Entropy of the hard-core lattice gas on a two-dimensional net with coordination 4 and 6

The infinite net has sites A, B, C and D in each cell (x,y). The bonds are A–B, A–B(−1,0), A–C, A–C(0,−1), A–D, A–D(−1,−1), B–C(1,0), B–D, C–D and their translates, where a bare letter means cell 0. Each site holds n = 0 or 1 particles. The Boltzmann weight has a factor (1 − nᵢnⱼ) for each bond. Z sums these weights on a box of N sites with free boundaries. Bound p = lim (ln Z)/N, the entropy per site.

Bounds are rounded outwards (lower ones down, upper ones up). Gaps and percentages come from the printed numbers.

Label sublattices by x mod 2, and give the states 0, 1 independent probabilities (1, 0) on A, B₀, C₀ and D₁; (1/2, 1/2) on B₁, C₁ and D₀, which breaks no exclusion. No state has an entropy above p, so p ≥ 0.2599.

Order the sites by y, then x, then letter, and write the weight as a product of one factor W per site, which depends on that site and on a few earlier ones, its shield. Summing over the last site turns its W into a number R(shield), and so on backwards, so each site multiplies Z by between min R and max R. Moving a positive factor from some sites in one W to their translates in another leaves p unchanged, and can make R more even. Each site is numbered 0, and its shield 1, 2, … is the first k of its list, but always includes those before the semicolon, with which it interacts.
A: B(−1,0), C(0,−1), D(−1,−1); C(1,−1), D(0,−1), D(−1,0), C(2,−1), D(1,−1), C(−1,0), D(−2,0)
B: A; C(1,−1), D(0,−1), B(−1,0), C(2,−1), D(1,−1), D(−1,0), C(3,−1), D(2,−1), C(−1,0)
C: A, B(−1,0); D(−1,0), B, C(−1,0), D(−2,0), C(1,−1), D(0,−1), C(−2,0), D(−3,0)
D: C, B, A; D(−1,0), C(1,−1), D(0,−1), C(2,−1), D(1,−1), C(−1,0), D(−2,0)
States that break an exclusion within the shield cannot occur, and are left out.

With nothing moved, only the sites that interact with site 0 matter.
A: W = (1 − n₀n₁)(1 − n₀n₂)(1 − n₀n₃), so R(000) = 2, and otherwise R = 1.
B: W = (1 − n₀n₁), so R(0) = 2, R(1) = 1.
C: With the exclusion already obeyed on 1–2, W = (1 − n₀n₁)(1 − n₀n₂), so R(00) = 2, R(01) = R(10) = 1.
D: With the exclusion already obeyed on 1–3 and 2–3, W = (1 − n₀n₁)(1 − n₀n₂)(1 − n₀n₃), so R(000) = 2, and otherwise R = 1.
Hence 1 × 1 × 1 × 1 ≤ e^(4p) ≤ 2 × 2 × 2 × 2, and 0.000 ≤ p ≤ 0.694.

At k = 1, move factors from 1 of B to 0 of A; 1 of C to 0 of A; 2 of C to 0 of B; 3 of D to 0 of A; 2 of D to 0 of B and 1 of D to 0 of C.
A: W = (1 − n₀n₁)(1 − n₀n₂)(1 − n₀n₃) · (5/7)^n₀ · (7/12)^n₀ · (1/2)^n₀, so R(000) = 1 + 5/24 = 29/24, and otherwise R = 1.
B: W = (1 − n₀n₁) · (7/5)^(−n₀ + n₁) · (7/12)^n₀, so R(0) = 1 + 5/12 = 17/12, R(1) = 7/5.
C: With the exclusion already obeyed on 1–2, W = (1 − n₀n₁)(1 − n₀n₂) · (12/7)^(n₁ + n₂) · (5/7)^n₀, and R = 1 + 5/7 = 12/7 always.
D: With the exclusion already obeyed on 1–3 and 2–3, W = (1 − n₀n₁)(1 − n₀n₂)(1 − n₀n₃) · 2^n₃ · (7/5)^(n₁ + n₂), so R(000) = R(001) = 2, R(010) = R(100) = 7/5, R(110) = 49/25.
Hence 1 × 7/5 × 12/7 × 7/5 ≤ e^(4p) ≤ 29/24 × 17/12 × 12/7 × 2, and 0.302 ≤ p ≤ 0.443.

At k = 4, move factors from 1 of B to 0 of A; 1 of C to 0 of A; 4 of C to 0 of B; 2 of C to 0 of B; 3 of D to 0 of A; 2 of D to 0 of B; 1 of D to 0 of C and 1,2 of D to 0,4 of C.
A: W = (1 − n₀n₁)(1 − n₀n₂)(1 − n₀n₃) · (3/4)^n₀ · (4/7)^n₀ · (1/2)^n₀, so R(0000) = R(0001) = 1 + 3/14 = 17/14, and otherwise R = 1.
B: With the exclusion already obeyed on 1–4, W = (1 − n₀n₁) · (4/3)^n₁ · (7/6)^n₀ · (4/7)^n₀ · (1/2)^n₀, and R = 1 + 1/3 = 4/3 always.
C: With the exclusion already obeyed on 1–2, 2–3 and 1–4, W = (1 − n₀n₁)(1 − n₀n₂) · (7/4)^(n₁ + n₂) · (6/7)^n₄ · (1/2)^(n₀ − n₀n₄), so R(0000) = R(0010) = R(0101) = 1 + 1/2 = 3/2, R(0001) = R(0011) = 2×6/7 = 12/7, R(0100) = R(1000) = R(1010) = 7/4.
D: With the exclusion already obeyed on 1–3 and 2–3, W = (1 − n₀n₁)(1 − n₀n₂)(1 − n₀n₃) · 2^(n₁ − n₁n₂ + n₂ + n₃), and R = 2 always.
Hence 1 × 4/3 × 3/2 × 2 ≤ e^(4p) ≤ 17/14 × 4/3 × 7/4 × 2, and 0.346 ≤ p ≤ 0.434.

Next, arbitrary moved factors are optimized for each side separately, the lower one by a local search. The upper bound is then the Markov entropy decomposition, which replaces the entropy per site by that of a site given its shield. Gaps are relative to Δ ≈ 0.385, the midpoint of the best bounds.
k | shield states | p ≥ | p ≤ | gap/Δ | time
1 | 18 | 0.364 | 0.427 | 16% | 0.06 s
2 | 20 | 0.366 | 0.421 | 14% | 0.05 s
3 | 26 | 0.371 | 0.414 | 11% | 0.06 s
4 | 46 | 0.3823 | 0.3870 | 1.2% | 0.06 s
6 | 138 | 0.3840 | 0.3855 | 0.39% | 0.09 s
8 | 452 | 0.38454 | 0.38471 | 0.044% | 0.2 s
10 | 1,320 | 0.384602 | 0.384665 | 0.016% | 3 s

The Bethe approximation, 0.3942, lies 2.5% of Δ above the best upper bound. At k = 8, the upper bound is 0.694 with nothing moved, 0.4270 with one-site factors, 0.38668 with pairs, 0.38476 with triples and 0.38471 with four-site factors, as with all factors.

The local distribution that attains the k = 10 upper bound has, uncertified, ⟨nᵢ⟩ = 0.204, against 0.188 in the product state. With an added weight w^(nᵢ) for each site, w = 50/51 gives p ≤ 0.380636 and w = 51/50 gives p ≤ 0.388719. As p is convex in ln w, with slope ⟨nᵢ⟩, chords to p ≥ 0.384602 prove 0.2002 ≤ ⟨nᵢ⟩ ≤ 0.2080, averaged over sites.